Five particles on a line with contact forces, of masses 1, 1, 1, 1 and 1

In the 1D continuum (ħ = 1), five particles with masses 1, 1, 1, 1 and 1 have
H = p₁²/2 + p₂²/2 + p₃²/2 + p₄²/2 + p₅²/2 + δ(x₁₂) + δ(x₁₃) − 6δ(x₁₄) − 6δ(x₁₅) + δ(x₂₃) − 6δ(x₂₄) − 6δ(x₂₅) − 6δ(x₃₄) − 6δ(x₃₅) − 2δ(x₄₅).
E is the bottom of the spectrum at zero total momentum, with no exchange symmetry imposed. Here xᵢⱼ = xᵢ − xⱼ.

Final and intermediate bounds are rounded outwards (lower ones down, upper ones up). Percentage gaps come from the printed bounds.

1. Pairs. If the momentum k is conjugate to a separation x, the lowest level of ak² − gδ(x) is −g²/(4a). A sum of such terms is at least the sum of their minima, and repulsions can be dropped. If each particle splits its kinetic energy equally among its attractive pairs, they get a = 3/8, 3/8, 3/8, 3/8, 3/8, 3/8, 1/4, and E ≥ −(6·36/(3/8) + 4/(1/4))/4 = −148.

2. Local energy. The kinks of ψ = exp(−(1/2)(−|x₁₂| − |x₁₃| + 6|x₁₄| + 6|x₁₅| − |x₂₃| + 6|x₂₄| + 6|x₂₅| + 6|x₃₄| + 6|x₃₅| + 2|x₄₅|)) cancel every δ. With the particles in a given order, ψ decays along each gap at a rate that sums the coefficients across it. Let Q = Σ (change of rate at a particle)²/(its mass). With rates in units of 1/2, Hψ/ψ = −(1/8)Q. Up to symmetry, with relative multiplicities marked ×, the orders are
12345 (×2): rates 10, 22, 36, 20; Q = 10² + 12² + 14² + 16² + 20² = 1096
12435 (×2): rates 10, 22, 18, 20; Q = 10² + 12² + 4² + 2² + 20² = 664
12453 (×2): rates 10, 22, 18, 10; Q = 10² + 12² + 4² + 8² + 10² = 424
14235 (×2): rates 10, 18, 18, 20; Q = 10² + 8² + 2² + 20² = 568
14253: rates 10, 18, 18, 10; Q = 10² + 8² + 8² + 10² = 328
41235: rates 20, 18, 18, 20; Q = 20² + 2² + 2² + 20² = 808
By Barta's inequality the worst order, 12345, gives E ≥ −(1/8)·1096 = −137.

3. The same ψ as a trial state. An order's weight is its relative multiplicity (1 unless marked) over the product of its rates:
Σ weights = 2/158400 + 2/79200 + 2/39600 + 2/64800 + 1/32400 + 1/129600 = 1/6336 ≤ 0.00015783,
Σ weights·Q = 2192/158400 + 1328/79200 + 848/39600 + 1136/64800 + 328/32400 + 808/129600 = 189/2200 ≥ 0.085909,
so E ≤ −(1/8)·0.085909/0.00015783 ≤ −68.03.

Result: −137 ≤ E ≤ −68.03. Relative to the trial state's total binding, 68.03, the gaps are 118% (equal shares) and 101% (local energy). Orders equivalent to 12345 hold 8.0% of ψ², and those equivalent to 12453, with the largest weight, hold 32.0%.

The same argument bounds each pair of fragments. Their largest Q (0 for one without attraction) add up to one of these values, each shown for one split:
2345 and 1: 11² + 13² + 10² + 14² = 586
1235 and 4: 4² + 6² + 8² + 18² = 440
345 and 12: 12² + 4² + 8² = 224
235 and 14: 5² + 7² + 12² + 6² + 6² = 290
123 and 45: 2² + 2² = 8
So the break-up threshold is at least −(1/8)·586 = −73.25, which is too low for −68.03 to prove binding.

Second case. Five particles with masses 1, 1, 1, 1 and 1 have
H = p₁²/2 + p₂²/2 + p₃²/2 + p₄²/2 + p₅²/2 − 3δ(x₁₄) − 3δ(x₁₅) − 3δ(x₂₄) − 3δ(x₂₅) − 3δ(x₃₄) − 3δ(x₃₅) − 4δ(x₄₅).

1. Pairs. If each particle splits its kinetic energy equally among its attractive pairs, they get a = 3/8, 3/8, 3/8, 3/8, 3/8, 3/8, 1/4, and E ≥ −(6·9/(3/8) + 16/(1/4))/4 = −52.

2. Local energy. The kinks of ψ = exp(−(1/2)(3|x₁₄| + 3|x₁₅| + 3|x₂₄| + 3|x₂₅| + 3|x₃₄| + 3|x₃₅| + 4|x₄₅|)) cancel every δ. With rates in units of 1/2, Hψ/ψ = −(1/8)Q. Up to symmetry, with relative multiplicities marked ×, the orders are
12345 (×2): rates 6, 12, 18, 13; Q = 6² + 6² + 6² + 5² + 13² = 302
12435 (×2): rates 6, 12, 13, 13; Q = 6² + 6² + 1² + 13² = 242
12453 (×2): rates 6, 12, 13, 6; Q = 6² + 6² + 1² + 7² + 6² = 158
14235 (×2): rates 6, 13, 13, 13; Q = 6² + 7² + 13² = 254
14253: rates 6, 13, 13, 6; Q = 6² + 7² + 7² + 6² = 170
41235: rates 13, 13, 13, 13; Q = 13² + 13² = 338
By Barta's inequality the worst order, 41235, gives E ≥ −(1/8)·338 = −42.25.

3. The same ψ as a trial state.
Σ weights = 2/16848 + 2/12168 + 2/5616 + 2/13182 + 1/6084 + 1/28561 ≤ 0.00099030,
Σ weights·Q = 604/16848 + 484/12168 + 316/5616 + 508/13182 + 170/6084 + 338/28561 ≥ 0.21020,
so E ≤ −(1/8)·0.21020/0.00099030 ≤ −26.53.

Result: −42.25 ≤ E ≤ −26.53. Relative to the trial state's total binding, 26.53, the gaps are 96.0% (equal shares) and 59.3% (local energy). Orders equivalent to 41235 hold 3.5% of ψ², and those equivalent to 12453, with the largest weight, hold 36.0%.

The same argument bounds each pair of fragments. Their largest Q add up to one of these values, each shown for one split:
2345 and 1: 10² + 10² = 200
1235 and 4: 3² + 3² + 3² + 9² = 108
345 and 12: 7² + 7² = 98
235 and 14: 3² + 3² + 6² + 3² + 3² = 72
123 and 45: 4² + 4² = 32
So the break-up threshold is at least −(1/8)·200 = −25, and the cluster is bound by at least 1.53.

Third case. Five particles with masses 1, 1, 1, 1 and 1 have
H = p₁²/2 + p₂²/2 + p₃²/2 + p₄²/2 + p₅²/2 − 3δ(x₁₂) − 3δ(x₁₃) − 6δ(x₁₄) − 6δ(x₁₅) − 3δ(x₂₃) − 6δ(x₂₄) − 6δ(x₂₅) − 6δ(x₃₄) − 6δ(x₃₅) − 2δ(x₄₅).

1. Pairs. If each particle splits its kinetic energy equally among its pairs, they get a = 1/4, 1/4, 1/4, 1/4, 1/4, 1/4, 1/4, 1/4, 1/4, 1/4, and E ≥ −(3·9/(1/4) + 6·36/(1/4) + 4/(1/4))/4 = −247.

2. Local energy. The kinks of ψ = exp(−(1/2)(3|x₁₂| + 3|x₁₃| + 6|x₁₄| + 6|x₁₅| + 3|x₂₃| + 6|x₂₄| + 6|x₂₅| + 6|x₃₄| + 6|x₃₅| + 2|x₄₅|)) cancel every δ. With rates in units of 1/2, Hψ/ψ = −(1/8)Q. Up to symmetry, with relative multiplicities marked ×, the orders are
12345 (×2): rates 18, 30, 36, 20; Q = 18² + 12² + 6² + 16² + 20² = 1160
12435 (×2): rates 18, 30, 26, 20; Q = 18² + 12² + 4² + 6² + 20² = 920
12453 (×2): rates 18, 30, 26, 18; Q = 18² + 12² + 4² + 8² + 18² = 872
14235 (×2): rates 18, 26, 26, 20; Q = 18² + 8² + 6² + 20² = 824
14253: rates 18, 26, 26, 18; Q = 18² + 8² + 8² + 18² = 776
41235: rates 20, 26, 26, 20; Q = 20² + 6² + 6² + 20² = 872
By Barta's inequality the worst order, 12345, gives E ≥ −(1/8)·1160 = −145.

3. The same ψ as a trial state.
Σ weights = 2/388800 + 2/280800 + 2/252720 + 2/243360 + 1/219024 + 1/270400 ≤ 0.000036663,
Σ weights·Q = 2320/388800 + 1840/280800 + 1744/252720 + 1648/243360 + 776/219024 + 872/270400 ≥ 0.032960,
so E ≤ −(1/8)·0.032960/0.000036663 ≤ −112.3.

Result: −145 ≤ E ≤ −112.3. Relative to the trial state's total binding, 112.3, the gaps are 120% (equal shares) and 29.1% (local energy). Orders equivalent to 12345 hold 14.0% of ψ², and those equivalent to 14235, with the largest weight, hold 22.4%.

The same argument bounds each pair of fragments. Their largest Q add up to one of these values, each shown for one split:
2345 and 1: 15² + 9² + 10² + 14² = 602
1235 and 4: 12² + 6² + 18² = 504
345 and 12: 12² + 4² + 8² + 3² + 3² = 242
235 and 14: 9² + 3² + 12² + 6² + 6² = 306
123 and 45: 6² + 6² + 2² + 2² = 80
So the break-up threshold is at least −(1/8)·602 ≥ −75.3, and the cluster is bound by at least 37.